29 particles with the inverse-cube repulsion 1/r³ in a periodic 2D cell

29 identical classical particles lie in a periodic cell of area 29, which is a 1 : √3 rectangle. They and their images interact by v(r) = 1/r³. Enclose e₀, the least value of the energy per particle e.

Bounds, including those on the frustration, are rounded outwards (lower ones down, upper ones up). Gaps come from the printed bounds.

The edges are 4.092, 7.087, and the wave exp(2πik·x) with indices (n₁ n₂) has k² = q/50.229, where q = 3n₁² + n₂². Take Ewald's split v = s + w with s = ∫ exp(−τr²) τ^(1/2) dτ/Γ(3/2) over τ > π, and let a hat denote the Fourier transform. Then e = b + ½ Σ s(r) + ½ Σ m ŵ(k). The first sum is over a particle's partners and images, averaged over particles, and the second over k ≠ 0, with m = |Σ exp(2πik·x)|²/841. The constant is b = [ŵ(0) − w(0)]/2 = 4.18879. Both sums are nonnegative, so e₀ ≥ 4.188.

A Bravais lattice fits if its reciprocal basis has integer indices with determinant ±29. The best found are:
basis | q | first three r (partners) | ½ Σ s | ½ Σ m ŵ | e, at most
(3 −5) (4 3) | 52, 57 | 1.017 (2), 1.065 (2), 1.155 (2) | 0.16631 | 0.10815 | 4.4633
(4 −1) (1 7) | 49, 52 | 0.988 (2), 1.017 (2), 1.346 (2) | 0.19939 | 0.12573 | 4.5140
(3 4) (2 −7) | 43, 61 | 0.925 (2), 1.102 (2), 1.293 (2) | 0.2322 | 0.1415 | 4.563
(1 6) (4 −5) | 39, 73 | 0.881 (2), 1.206 (2), 1.23 (2) | 0.293 | 0.170 | 4.652
None of 304 numerical descents beats the first.

Following Delsarte and Yudin, move a function g(x) = Σ g_k cos(2πk·x)/29 from the first sum to the second. Both stay nonnegative if g lies below s summed over images and g_k ≥ −ŵ(k), and the bound rises by [g₀ − g(0)]/2. Linear programs find g, and Taylor bounds on boxes prove the inequality. Gaps are relative to the 0.275 between b and the upper bound. Unused waves have g_k = 0, so their ½ Σ m ŵ is dropped, which is listed for the best trial on the same scale. The relaxed (dual) optimum can give an unused wave an impossible m ≤ −0.002, and the first with k² < 5.5 is named.
q up to | waves | lower bound | gap | dropped | violated | seconds
16 | 32 | 4.223 | 87% | 39% | m(1 4) = −0.33 | 0.2
31 | 60 | 4.314 | 54% | 39% | m(0 6) = −0.37 | 0.4
52 | 102 | 4.356 | 39% | 20% | m(5 0) = −0.17 | 0.5
112 | 212 | 4.4512 | 4.4% | under 0.1% | m(6 3) = −0.24 | 0.8
163 | 298 | 4.4548 | 3.1% | under 0.1% | m(0 13) = −0.14 | 1.1
252 | 464 | 4.4551 | 3.0% | under 0.1% | m(9 4) = −0.032 | 2.5
So 4.4551 ≤ e₀ ≤ 4.4633.

Some waves of the best certificate, with m averaged over those related by symmetry (uncertified; 0 means zero within the solvers' tolerance):
indices | number | q | k | ŵ | ŵ + g_k | m, relaxed | m, trial
(0 1) | 2 | 1 | 0.141 | 7.77 | 8.51 | 0 | 0
(1 0) | 2 | 3 | 0.244 | 5.21 | 5.82 | 0 | 0
(0 2) | 2 | 4 | 0.282 | 4.44 | 5.00 | 0 | 0
(2 5) | 4 | 37 | 0.858 | 0.177 | 0.0896 | 0 | 0
(1 6) | 4 | 39 | 0.881 | 0.150 | 0.0703 | 0 | 0
(3 4) | 4 | 43 | 0.925 | 0.109 | 0.0278 | 0 | 0
(2 6) | 4 | 48 | 0.978 | 0.0735 | 0.0061 | 0 | 0
(4 0) | 2 | 48 | 0.978 | 0.0735 | 0.00024 | 0 | 0
(0 7) | 2 | 49 | 0.988 | 0.0680 | 0 | 0.23 | 0
(4 1) | 4 | 49 | 0.988 | 0.0680 | 0 | 0.062 | 0
(1 7) | 4 | 52 | 1.017 | 0.0539 | 0 | 0.052 | 0
(3 5) | 4 | 52 | 1.017 | 0.0539 | 0 | 0.11 | 0.50
(4 2) | 4 | 52 | 1.017 | 0.0539 | 0 | 0.013 | 0
(4 3) | 4 | 57 | 1.065 | 0.0368 | 0 | 0.38 | 0.50
(2 7) | 4 | 61 | 1.102 | 0.0272 | 0 | 0.11 | 0
(3 6) | 4 | 63 | 1.120 | 0.0234 | 0 | 0.11 | 0
(0 8) | 2 | 64 | 1.129 | 0.0217 | 0 | 0.35 | 0
(4 4) | 4 | 64 | 1.129 | 0.0217 | 0 | 0.31 | 0
(1 8) | 4 | 67 | 1.155 | 0.0174 | 0 | 0.090 | 0.50
(4 5) | 4 | 73 | 1.206 | 0.0111 | 0.0037 | 0 | 0
(7 2) | 4 | 151 | 1.734 | 4.59×10⁻⁵ | 0.00077 | 0 | 0.50
Over all waves, and from unrounded values, the trial's ½ Σ (ŵ + g_k) m is 11% of the gap, with 9% from (7 2), and its pairs' s − g is the rest.

The infinite triangular crystal has e = 4.4464. This cell provably frustrates it, by between 0.0087 and 0.017 per particle.